A lower bound on the ¹P° energy of Fe²⁰⁺, starting from three moments of the distance between electrons

In Fe²⁰⁺, N = 6 electrons move around a fixed nucleus of charge Z = 26. In atomic units their nonrelativistic Hamiltonian is H = Σ h_i + Σ 1/r_ij, with h = −½∇² − Z/r and the second sum over the 15 pairs. We bound E, the lowest energy with total spin S = 0, orbital angular momentum L = 1 and odd parity, in the continuum and not just in a basis set. H conserves those and the z components of S and L, so we fix them all. States and levels of H always mean those of this sector. Working is shown rounded, but the final bounds have been verified in interval arithmetic from the exact integrals. Bounds on E are rounded outwards, and the windows between them come from the printed numbers. Some other working uses unrounded values, so its last digits may not match, and a number printed as zero may only be small.

Shells and pairs
The levels of h are −Z²/2n², which is −338 for the K shell (1s) and −84.5 for the L shell (2s and 2p). Call everything orthogonal to them external, or X. There h ≥ −Z²/18 = −37.6. The lowest occupation of the shells is K²L⁴, with a one-electron energy of −(3/2)Z² = −1014. Its only ¹P° term comes from the configuration 1s² 2s 2p³.

The mean of any function of r₁₂ in a pair state is a combination of the direct and exchange radial integrals F^k and G^k of its k-th Legendre component. For Z = 1 these are:
integral | r₁₂ | 1/r₁₂ | 1/r₁₂²
F⁰(1s,1s) | 35/16 | 5/8 | 2/3
F⁰(1s,2s) | 1007/162 | 17/81 | 0.09007
G⁰(1s,2s) | −896/19683 | 16/729 | 512/10935
F⁰(1s,2p) | 2549/486 | 59/243 | 0.08833
G¹(1s,2p) | −896/2187 | 112/2187 | 256/3645
F⁰(2s,2s) | 2167/256 | 77/512 | 4/105
F⁰(2s,2p) | 2001/256 | 83/512 | 17/420
G¹(2s,2p) | −837/256 | 45/512 | 3/56
F⁰(2p,2p) | 1815/256 | 93/512 | 11/210
F²(2p,2p) | −165/256 | 45/512 | 2/21

They scale as 1/Z, Z and Z². Here are the pair states at Z = 26, with the mean number of pairs that the ¹P° term has in each.
pair | number | integrals | ⟨r₁₂⟩ | ⟨1/r₁₂⟩ | ⟨1/r₁₂²⟩
1s² ¹S | 1 | F⁰ | 0.08413 | 16.25 | 450.7
1s2s ¹S | 1/2 | F⁰ + G⁰ | 0.2373 | 6.027 | 92.54
1s2s ³S | 3/2 | F⁰ − G⁰ | 0.2408 | 4.886 | 29.23
1s2p ¹P° | 3/2 | F⁰ + (1/3)G¹ | 0.1965 | 6.757 | 75.54
1s2p ³P° | 9/2 | F⁰ − (1/3)G¹ | 0.2070 | 5.869 | 43.88
2s² ¹S | 0 | F⁰ | 0.3256 | 3.910 | 25.75
2s2p ¹P° | 3/2 | F⁰ + (1/3)G¹ | 0.2587 | 4.977 | 39.43
2s2p ³P° | 3/2 | F⁰ − (1/3)G¹ | 0.3425 | 3.453 | 15.29
2p² ¹S | 2/3 | F⁰ + (2/5)F² | 0.2628 | 5.637 | 61.16
2p² ³P | 3/2 | F⁰ − (1/5)F² | 0.2776 | 4.266 | 22.53
2p² ¹D | 5/6 | F⁰ + (1/25)F² | 0.2717 | 4.814 | 37.98
The pairs 2s² ¹S and 2p² ¹S have the same symmetry. The element between them, −G¹(2s,2p)/√3, is 0.07260 for r₁₂ and −1.319 for 1/r₁₂.

The upper bound
Summed over the pairs, the repulsion is 16.25 + (1/2)·6.027 + (3/2)·4.886 + (3/2)·6.757 + (9/2)·5.869 + (3/2)·4.977 + (3/2)·3.453 + (2/3)·5.637 + (3/2)·4.266 + (5/6)·4.814 = 90.0, so the hydrogenic state has the energy −924.0. With Z − q in place of Z in its orbitals, it has −(3/2)(Z² − q²) + 3.460(Z − q). That is least at q = 1.15, and gives E ≤ −926.0. Hydrogenic orbitals with the separate charges 25.6 for 1s, 24.3 for 2s and 23.3 for 2p, made orthogonal in order of n, give E ≤ −927.4.

A first lower bound
Bazley's inequality says that 1/r₁₂ ≥ Π(Π r₁₂ Π)⁻¹Π for any projector Π on pair states. For each pair we may choose Π according to where the other electrons are, since that commutes with everything that acts on the pair. Take Π to project on the KK, KL or LL pair states, whichever makes the number of K electrons 2. The resulting Hamiltonian conserves the occupation of the shells. With two K electrons, each pair within the K and L shells keeps a repulsion of 1/⟨r₁₂⟩. The exception is 2s² ¹S with 2p² ¹S, whose 2 × 2 matrix has to be inverted. That gives them 3.273 and 4.055, with −0.9044 between them. All other pairs keep nothing.

In K²L⁴ the repulsion kept is 11.89 + (1/2)·4.214 + (3/2)·4.152 + (3/2)·5.090 + (9/2)·4.831 + (3/2)·3.865 + (3/2)·2.919 + (2/3)·4.055 + (3/2)·3.602 + (5/6)·3.681 = 70.9, which gives an energy of −943.1. In K²L³X, the K and L electrons must have spin 1/2. Of such terms, 1s² 2s² 2p with 1s² 2p³ ²P° keeps the least repulsion, 11.89 + 4.214 + 3·4.152 + (1/2)·5.090 + (3/2)·4.831 + 3.273 + (1/2)·3.865 + (3/2)·2.919 = 47.9 in 1s² 2s² 2p, likewise 52.4 in 1s² 2p³, and −0.7 between them. The lower eigenvalue of that matrix is 47.8. In the same way, each other occupation that occurs in the sector has a floor under its energy.
occupation | one-electron energy ≥ | lowest term | repulsion kept | floor
K²L³X | −967.1 | 1s² 2s² 2p with 1s² 2p³ ²P° | 47.8 | −919.2
K²L²X² | −920.1 | 1s² 2s² with 1s² 2p² ¹S | 31.6 | −888.5
KL⁵ | −760.5 | – | 0 | −760.5
KL⁴X | −713.6 | – | 0 | −713.6
KL³X² | −666.6 | – | 0 | −666.6
L⁶ | −507.0 | – | 0 | −507.0
L⁵X | −460.1 | – | 0 | −460.1
L⁴X² | −413.1 | – | 0 | −413.1
Of the remaining occupations that symmetry doesn't rule out, K²LX³ has the lowest floor, −852.9.
Every floor is higher, so E ≥ −943.1.

Spending the spare energy
The other occupations have energy to spare, and we can trade it for more repulsion in the lowest one. Write V = 1/r₁₂, W = Π(Π r₁₂ Π)⁻¹Π and Q = 1 − Π. Bazley's inequality loses Δ = ΠVΠ − W. For any operator Y, expanding (1 − r₁₂Y)†V(1 − r₁₂Y) ≥ 0 gives V ≥ Y + Y† − Y†r₁₂Y. With Y = (1 − τ)W + τVΠ, that is V ≥ ΠVΠ − (1 − τ)²Δ + τ(QVΠ + ΠVQ). The last term takes the pair out of Π, and we remove it by completing a square with any κ > 0:
V ≥ ΠVΠ − (1 − τ)²Δ − τ²σ²/κ − κQ, where σ² = ΠV²Π − (ΠVΠ)².
The best τ is Δκ/(Δκ + σ²), which recovers τΔ. In return, a pair that is outside Π now attracts with strength κ. We use this only where the other electrons' shells are those of K²L⁴ less a pair in Π, with its own κ and τ for KK, KL and LL pairs, and keep Bazley's inequality elsewhere.

For example, 1s2p ³P° has Δ = 5.869 − 1/0.2070 = 1.04 and σ² = 43.88 − 5.869² = 9.44. For small κ a class of pairs recovers about κΔ²/σ². Q can be divided as well. Let a pair with both electrons external pay κ′ in place of κ. If σ′² is the share of σ² that comes from such states, then σ²/κ becomes (σ² − σ′²)/κ + σ′²/κ′. Finding σ′² takes further exact integrals, beyond the three moments. Summed over the pairs:
pairs | Δ | σ² | σ′² | Δ²/σ²
KK | 4.36 | 187 | 130 | 0.10
KL | 9.18 | 123 | 45.8 | 0.68
LL | 5.46 | 64.3 | 40.3 | 0.46

Each other occupation pays for every pair whose removal leaves the same shells as removing a pair from K²L⁴. Its spare energy, the height of its floor above −943.1, has to cover both that payment and the gain in the bound.
occupation | spare energy | payment
K²L³X | 23.8 | 2κ_KL + 3κ_LL
K²L²X² | 54.6 | κ′_LL
KL⁵ | 182.6 | 5κ_KK + 10κ_KL
KL⁴X | 229.5 | κ_KK + 4κ_KL
KL³X² | 276.4 | κ′_KL
L⁶ | 436.1 | 15κ_KK
L⁵X | 483.0 | 5κ_KK
L⁴X² | 529.9 | κ′_KK

The occupation with the least to spare for each payment is K²L³X. A unit of its spare energy buys at first 0.68/2 = 0.34 from KL pairs or 0.46/3 = 0.15 from LL pairs, if κ′ = κ. It pays nothing for KK pairs, so only the other occupations limit κ_KK. We optimize the prices in several forms, to two digits, and note which occupation has the least left over.
form | κ_KK | κ_KL | κ_LL | κ′_KK | κ′_KL | κ′_LL | least left over | gain
all equal | 4 | 4 | 4 | 4 | 4 | 4 | K²L³X | 3.8
only KK pairs | 28 | 0 | 0 | 28 | 0 | 0 | L⁶ | 1.7
only KK and KL pairs | 16 | 9.4 | 0 | 16 | 9.4 | 0 | K²L³X | 5.0
only KK and LL pairs | 28 | 0 | 6.7 | 28 | 0 | 6.7 | K²L³X | 3.7
κ′ = κ in each class | 22 | 6.3 | 2 | 22 | 6.3 | 2 | K²L³X | 5.2
all free | 25 | 4.9 | 2 | 520 | 260 | 46 | K²L³X | 7.7

The proof
KK pairs: σ²/κ is 57.1/25 + 130/520 = 2.53, so take τ = 0.63 ≈ 4.36/(4.36 + 2.53). The loss is 0.37²·4.36 + 0.63²·2.53 = 1.60.
KL pairs: σ²/κ is 77.7/4.9 + 45.8/260 = 16.0, so take τ = 0.36 ≈ 9.18/(9.18 + 16.0). The loss is 0.64²·9.18 + 0.36²·16.0 = 5.84.
LL pairs: σ²/κ is 24.0/2 + 40.3/46 = 12.9, so take τ = 0.30 ≈ 5.46/(5.46 + 12.9). The loss is 0.70²·5.46 + 0.30²·12.9 = 3.84.
So K²L⁴ keeps a repulsion of 90.0 − 11.3 = 78.7, for an energy of −935.3. After paying, the lowest other floors are −919.2 − 2·4.9 − 3·2 = −935.0 for K²L³X, −760.5 − 5·25 − 10·4.9 = −934.5 for KL⁵ and −888.5 − 46 = −934.5 for K²L²X².

Result
−935.4 ≤ E ≤ −927.4. The window of 8.0 is 8.9% of the hydrogenic state's repulsion, where Bazley's inequality alone left 15.7.